How low can the lattice energy of rigid-ion Zr₂P₂O be, over all crystal structures?

Ions are modelled as classical hard spheres with central point charges: Zr⁴⁺ of radius 0.75 Å, P³⁻ of radius 2.1 Å and O²⁻ of radius 1.4 Å. Two ions that don't overlap have the energy Z_i Z_j/r, with r in Å, so the unit is e²/(4πε₀ Å), about 14.4 eV. The radii only define a model, which needn't reproduce a real compound. Bound E₀, the infimum of the Ewald energy per formula unit over all periodic arrangements with the composition Zr₂P₂O, at any density and with any cell.

Bounds are rounded outwards (lower ones down, upper ones up). Gaps come from the printed bounds.

Onsager spreads each charge over its ion's surface. By Newton's theorem no pair energy changes, and the total with the self-energies Z²/(2R) is a nonnegative field energy. So E₀ ≥ −(32/0.75 + 18/2.1 + 4/1.4)/2 ≈ −(42.6667 + 8.5714 + 2.8571)/2 ≥ −27.1. Shells of like sign may overlap, since that only lowers their repulsion. So the cations' shells can grow by δ if the anions' shrink by δ. The best δ solves 32/(0.75 + δ)² = 18/(2.1 − δ)² + 4/(1.4 − δ)², and δ = 0.66 gives E₀ ≥ −(32/1.41 + 18/1.44 + 4/0.74)/2 ≈ −(22.695 + 12.5 + 5.4054)/2 ≥ −20.31.

The contact distances are Zr–Zr 1.5, Zr–P 2.85, Zr–O 2.15, P–P 4.2, P–O 3.5, O–O 2.8, and the radius ratios are 0.36 and 0.54. Each structure type (or its antitype) below has its free parameters tuned within a range and is shrunk until ions touch. Only the nearest shells are listed.
type | P around Zr | O around Zr | touching, to 0.5% | volume (Å³) | E, at most
La₂O₂S (c/a = 1.91) | 3 at 2.85, 1 at 3.72 | 3 at 3.72, 3 at 6.10 | Zr–P, P–P | 187 | −14.65
The first is P-3m1 with a = 4.832 and c/a = 1.911, Zr at (1/3, 2/3, 0.267), P at (1/3, 2/3, 0.67), O at (0, 0, 0).
The La₂O₂S type lies 5.66 above the better smearing bound. No shells overlap in it, so all of that is field energy.

More generally, replace each pair energy by a smooth h_ij(r) that is no larger beyond contact. If the matrix of Fourier transforms ĥ_ij(k) is positive semidefinite, the sum of h over all pairs and self-pairs is a sum of squares over k, so E₀ ≥ −[2h_ZrZr(0) + 2h_PP(0) + h_OO(0)]/2. A semidefinite program takes h_ij as a Gaussian-smoothed pair energy plus a polynomial in r² times a Gaussian, and interval arithmetic verifies it. Its dual is the relaxed optimum, a set of neighbour shells (uncertified, and counted only above 0.02 neighbours) that no crystal need have. Gaps are relative to the best lattice energy found.
method | P touching Zr | O touching Zr | h_ZrZr(0), h_PP(0), h_OO(0) | lower bound | gap | seconds (per Gaussian width)
ionic radii | – | – | 21.333, 4.286, 2.857 | −27.1 | 85% | –
shifted radii | – | – | 11.348, 6.250, 5.405 | −20.31 | 39% | –
degree 3 | 4.85 | 2.47 | 8.801, 6.295, 5.652 | −17.93 | 22% | 1.2
degree 7 | 4.15 | 2.01 | 8.434, 6.209, 5.370 | −17.33 | 18% | 2.8
degree 15 | 4.05 | 1.97 | 8.455, 6.149, 5.294 | −17.26 | 18% | 3.9
degree 23 | 4.05 | 1.97 | 8.453, 6.149, 5.293 | −17.25 | 18% | 7.3
So −17.25 ≤ E₀ ≤ −14.65.

nearest shells | relaxed optimum | La₂O₂S type
Zr around Zr | 10.8 at 4.16, 4.66 at 5.30 | 6 at 4.83, 3 at 5.13
P around Zr | 4.05 at 2.85, 8.01 at 4.92 | 3 at 2.85, 1 at 3.72
O around Zr | 1.97 at 2.15, 5.47 at 4.18 | 3 at 3.72, 3 at 6.10
P around P | 4.88 at 4.20, 13.9 at 5.93 | 3 at 4.20, 6 at 4.83
O around P | 6.3 at 3.50, 12.7 at 6.40 | 3 at 4.13, 3 at 6.36
O around O | 2.69 at 2.80, 8.96 at 4.44 | 6 at 4.83, 6 at 8.37
Without the hard cores between like charges, the bound falls to −18.27, and the optimum has P–P pairs at 3.86, P–O pairs at 2.84 and O–O pairs at 1.87.